Seven quantum particles joined as a network of 7 bonds: bounds from springs

Seven distinguishable particles of mass 1 move in the three-dimensional continuum at zero total momentum. They are bonded along 15, 23, 24, 25, 26, 27, 45, and H = Σpᵢ²/2mᵢ + Σ_bonds v(r), with ħ = 1. Bound the ground-state energy E for v = ln r and v = r.

Bounds are rounded outwards (lower ones down, upper ones up), and the constants in their formulas in the safe direction. Percentages come from the printed numbers.

If the kinetic energy is at least Σap², with each p conjugate to its bond, then E is at least the sum of the lowest levels e(a) of ap² + v. The naive split divides each particle's 1/2m equally among its bonds. Any springs kr²/2 on the bonds give a split that wastes nothing: if their ground state has ⟨r²⟩ = (3/2)D on a bond, then a = kD²/2 and p = Σₗ⟨rₗ·r⟩pₗ/⟨r²⟩ (optimized Hall–Post). In the tables D, a and e are rounded down in turn, and sums count each bond of a row. For k = 1 the normal modes' z = ω² solve (z − 1)²(z⁴ − 12z³ + 45z² − 58z + 21) = 0, and are 0.596, 1, 1, 1.52, 3.83, 6.06, so Σω = ΣD ≈ 8.42.
bonds | naive a | D | a
15 | 1/2 + 1/6 = 2/3 | 1.325184 | 0.878056
23, 26, 27 | 1/10 + 1/2 = 3/5 | 1.287968 | 0.829430
24 | 1/10 + 1/4 = 7/20 | 1.077353 | 0.580344
25 | 1/10 + 1/6 = 4/15 | 1.034382 | 0.534973
45 | 1/4 + 1/6 = 5/12 | 1.121425 | 0.628797

For v = ln r, scaling gives e(a) ≥ 1.04433 + (ln a)/2. The best springs obey k ∝ 1/D, solved by iteration (0.05 s) and rounded.
bond | naive e | e at k = 1 | tuned k | D | a | e
15 | 0.8415 | 0.97930 | 0.66 | 1.61095 | 0.85640 | 0.96682
23 (×3) | 0.7889 | 0.95082 | 0.7 | 1.52864 | 0.81785 | 0.94379
24 | 0.5194 | 0.77226 | 0.96 | 1.11254 | 0.59411 | 0.78398
25 | 0.3834 | 0.73156 | 1 | 1.06669 | 0.56891 | 0.76231
45 | 0.6065 | 0.81235 | 0.92 | 1.16348 | 0.62269 | 0.80747
Summing over bonds gives E ≥ 4.7175 (naive), 6.14793 (k = 1) and 6.15195 (tuned k). Parabolas α + 0.389 kr²/2 that touch v lie above it, so envelope theory gives Σα + (3/2)Σω ≤ 0.6095 + 11.2178 × √0.389, and E ≤ 7.6061. A Gaussian with variances sD has ⟨H⟩ ≤ 2.8045/s + 3.5 ln s + 3.5901, so E ≤ 6.3148 at s = 0.801. Write it as exp(−ρ²/4s). Any function of this hyperradius ρ sees at most −0.62323∇² + 7 ln ρ − 6.3281 in 18 dimensions, the operator that reproduces those terms, so E ≤ 6.2826.
Thus 6.15195 ≤ E ≤ 6.2826. Relative to ⟨T⟩ = 3.5, the three splits fall short by 45%, 3.8% and 3.7%, and the envelope misses by 38%. Tuning the springs closes 3% of the gap left at k = 1.

For v = r, scaling gives e(a) ≥ 2.3381 a^(1/3). The best springs obey k ∝ 1/√D, solved by iteration (0.05 s) and rounded.
bond | naive e | e at k = 1 | tuned k | D | a | e
15 | 2.042 | 2.23891 | 0.86 | 1.422908 | 0.870606 | 2.23256
23 (×3) | 1.972 | 2.19679 | 0.87 | 1.377227 | 0.825088 | 2.19295
24 | 1.647 | 1.95025 | 0.98 | 1.093359 | 0.585762 | 1.95630
25 | 1.504 | 1.89804 | 1 | 1.047977 | 0.549127 | 1.91464
45 | 1.746 | 2.00308 | 0.96 | 1.141065 | 0.624974 | 1.99901
Summing over bonds gives E ≥ 12.855 (naive), 14.68065 (k = 1) and 14.68136 (tuned k). Parabolas α + 0.74 kr²/2 that touch v lie above it, so envelope theory gives Σα + (3/2)Σω ≤ 5.185 + 12.050 × √0.74, and E ≤ 15.551. A Gaussian with variances sD has ⟨H⟩ ≤ 3.0125/s + 12.529 √s, so E ≤ 14.724 at s = 0.614. Functions of its hyperradius see at most −0.66945∇² + 2.9944 ρ in 18 dimensions, so E ≤ 14.715.
Thus 14.68136 ≤ E ≤ 14.715. Relative to the best upper bound, the three splits fall short by 13%, 0.23% and 0.23%, and the envelope misses by 5.7%. Tuning the springs closes 2% of the gap left at k = 1.